Second-order bounds on the dipole moment μ_z of fulminate

Fulminate, CNO⁻, is linear, in the order C–N–O along z. It has C–N = 1.19 Å and N–O = 1.25 Å. Ĥ is the Coulomb Hamiltonian of 16 electrons (6 more are frozen) in 11 orbitals: 4σ² 5σ² 6σ² 1π⁴ 7σ² 2π⁴ of Hartree–Fock (RHF) in aug-cc-pVDZ, and the lowest 3 of the 4 virtual combinations closest to the STO-3G space. Its rounded integrals define a finite-basis problem, not the continuum one. Energies are in Eh, with totals counted from E(RHF) = −167.115 Eh. The Fock levels are 4σ −1.214 (54% on O), 5σ −0.933 (50% on N), 6σ −0.489 (71% on O), 1π −0.391 (48% on N), 7σ −0.250 (94% on C), 2π −0.146 (51% on O), 3π 0.547 (57% on C) and 8σ 0.782. Percentages are uncertified weights of orbitals on atoms and, below, of vectors in excitations i → a of the RHF determinant (only the largest are listed).

ψ is the lowest of 2377 ¹A₁ states (in C₂v), and A is the dipole moment μ_z, Σqz over all charges q, about the centre of nuclear charge (in D). Operators are projected on these states. Enclose ⟨A⟩ in ψ with a width quadratic in the error of the trial states φ: Ritz vectors in the Hartree–Fock determinant's Krylov spaces. A sharp floor under the second level may be used. Bounds are rounded outwards. Widths are taken from the printed bounds; other table entries, intermediate steps and diagnostics use unrounded values.

As exceptions, shares of the width and ratios quoted in the text come from the printed numbers. The bound s on the sine of φ's angle to ψ is rounded up.

The one-electron matrix of A has the rounded eigenvalues −6.96, −5.3 (×2), −3.55, −0.12, 0.76 (×2), 3.49, 6.29 (×2), 8.66, and the frozen electrons add 3.35. Filling the unrounded ones from either end with 8 pairs gives A₋ = −29.2 ≤ A ≤ A₊ = 48.5. The second ¹A₁ level (92% 2π → 3π), rounded down, is β = 0.209. A verified Cholesky factorization of Ĥ − β plus a rank-one term proves that only ψ lies below it (this step needs the whole matrix, and is not timed below). Let E and a be the means in φ, r = (Ĥ − E)φ, σ = ‖r‖ and f = (A − a)φ. By Temple and Eckart, the sine of φ's angle to ψ is at most s = σ/√(σ² + (β − E)²).

For x ⊥ φ, subtracting [Ĥ, |x⟩⟨φ| − |φ⟩⟨x|] from A leaves ⟨A⟩ unchanged since ψ is an eigenstate (the hypervirial theorem). In φ, the mean becomes a′ = a − 2⟨r, x⟩ and the spread ρ = ‖f − Kx‖, where K is Ĥ − E projected off φ. Splitting ψ along and across φ then puts ⟨A⟩ between a′ ∓ 2sρ + s²(A∓ − a′ ∓ 2σ‖x‖), and solving Kx ≈ f removes the term linear in s.

Krylov 8 has E = −0.1274 and σ = 0.01964, so s = 0.01964/√(0.01964² + 0.3364²) ≈ 0.0583. It has a = 1.492, ‖f‖ = 6.314 and ⟨r, f⟩ = −0.0175. On f, K has mean 0.76551 and root mean square 0.80588, so the best multiple is x = (0.76551/0.80588²) f = 1.18 f, with ρ = 6.314×√(1 − (0.76551/0.80588)²) ≈ 1.97. With x minimizing ρ among m vectors f, Kf, …:
m | ms | ρ | ‖x‖ | a′ | 2sρ | lower | upper
0 | – | 6.31 | 0 | 1.492 | 0.736 | 0.6 | 2.4
1 | 28 | 1.97 | 7.44 | 1.533 | 0.230 | 1.19 | 1.93
2 | 66 | 1.62 | 7.84 | 1.540 | 0.189 | 1.24 | 1.89
4 | 110 | 0.684 | 8.90 | 1.554 | 0.0797 | 1.36 | 1.80
8 | 180 | 0.119 | 9.36 | 1.566 | 0.0138 | 1.44 | 1.75
16 | 280 | 0.00258 | 9.39 | 1.567 | 0.000301 | 1.46 | 1.73
32 | 450 | 2.17×10⁻⁷ | 9.39 | 1.567 | 2.52×10⁻⁸ | 1.46 | 1.73

At m = 8 the bounds are 1.566 − 0.0138 − 0.00340×(30.77 + 0.37) and 1.566 + 0.0138 + 0.00340×(46.93 + 0.37). The two terms in ρ are then 8.9% of the width, against 82% at m = 0. The last x is 75% 2π → 3π, 4.9% 6σ → 8σ and 4.6% 7σ → 8σ, and its largest contributions to a′ − a are 0.071 (2π → 3π), −0.0084 (6σ → 8σ) and −0.0073 (7σ → 8σ).

Diagonalization gives 1.56824, from which these errors are counted. Each row uses the first m within 15% of its best width, and the last column divides its width by 0.584, the distance from RHF's 0.984 to the uncertified true 1.568 (A₋ or A₊ marks a bound no better than that):
φ | dimension | σ | s | error of a | of the last a′ | width at m = 0 | m used | lower | upper | relative width
RHF | 1 | 0.459 | 0.910 | −0.58 | 0.30 | 78 | 0 | A₋ | A₊ | 130
Krylov 2 | 2 | 0.211 | 0.558 | −0.46 | 0.048 | 40 | 2 | −12 | 20 | 55
Krylov 4 | 4 | 0.0731 | 0.214 | −0.29 | −0.00045 | 9.1 | 8 | 0.0 | 3.9 | 6.7
Krylov 6 | 6 | 0.0353 | 0.105 | −0.18 | −0.0024 | 3.6 | 8 | 1.18 | 2.12 | 1.6
Krylov 8 | 8 | 0.0196 | 0.0583 | −0.077 | −0.00091 | 1.8 | 8 | 1.44 | 1.75 | 0.53
Krylov 12 | 12 | 0.00319 | 0.00947 | −0.0059 | −1.2×10⁻⁵ | 0.26 | 16 | 1.5654 | 1.5725 | 0.012
Krylov 16 | 16 | 0.000580 | 0.00173 | −0.00086 | −3.9×10⁻⁷ | 0.045 | 16 | 1.56813 | 1.56839 | 0.00045

For RHF the commutator gains less than 15%. From Krylov 2 to Krylov 16, s falls 320-fold, the plain width 890-fold and the corrected one 120000-fold. The RHF value, 0.984384, is first excluded by Krylov 6, and Krylov 16 proves that correlation in this space raises ⟨A⟩ by 0.58374 to 0.58401 D. ⟨A⟩ is positive, as Krylov 6 is the first to prove. Of the uncertified shift, 0.584, changes of occupation (chiefly 6σ −0.016, 1π −0.040, 2π −0.094, 3π +0.144 and 8σ +0.033) supply 0.547. The other 0.037 is off-diagonal, A_pq times the density matrix, with its largest terms from 2π–3π (4×3.36×0.0454 ≈ 0.61), 1π–2π (4×3.85×(−0.0184) ≈ −0.28) and 7σ–8σ (2×1.63×(−0.0423) ≈ −0.14).

Changing N–O from 1.25 Å, with new orbitals, Krylov 16 gives:
N–O | RHF | range | s | m | ρ | a′ | lower | upper
1.10 Å | 2.56 | [−25.2, 48.1] | 0.0014 | 16 | 0.00097 | 3.02183 | 3.02177 | 3.02191
1.50 Å | 0.18 | [−33.2, 52] | 0.0021 | 16 | 0.0035 | 0.49359 | 0.49343 | 0.49382
1.70 Å | 0.8 | [−35.4, 55.6] | 0.0043 | 16 | 0.0069 | 0.6694 | 0.6686 | 0.6705
2.00 Å | 2.36 | [−38.3, 61.4] | 0.012 | 16 | 0.023 | 2.139 | 2.133 | 2.147

So ⟨A⟩ is lower at 1.50 Å than at any other value shown.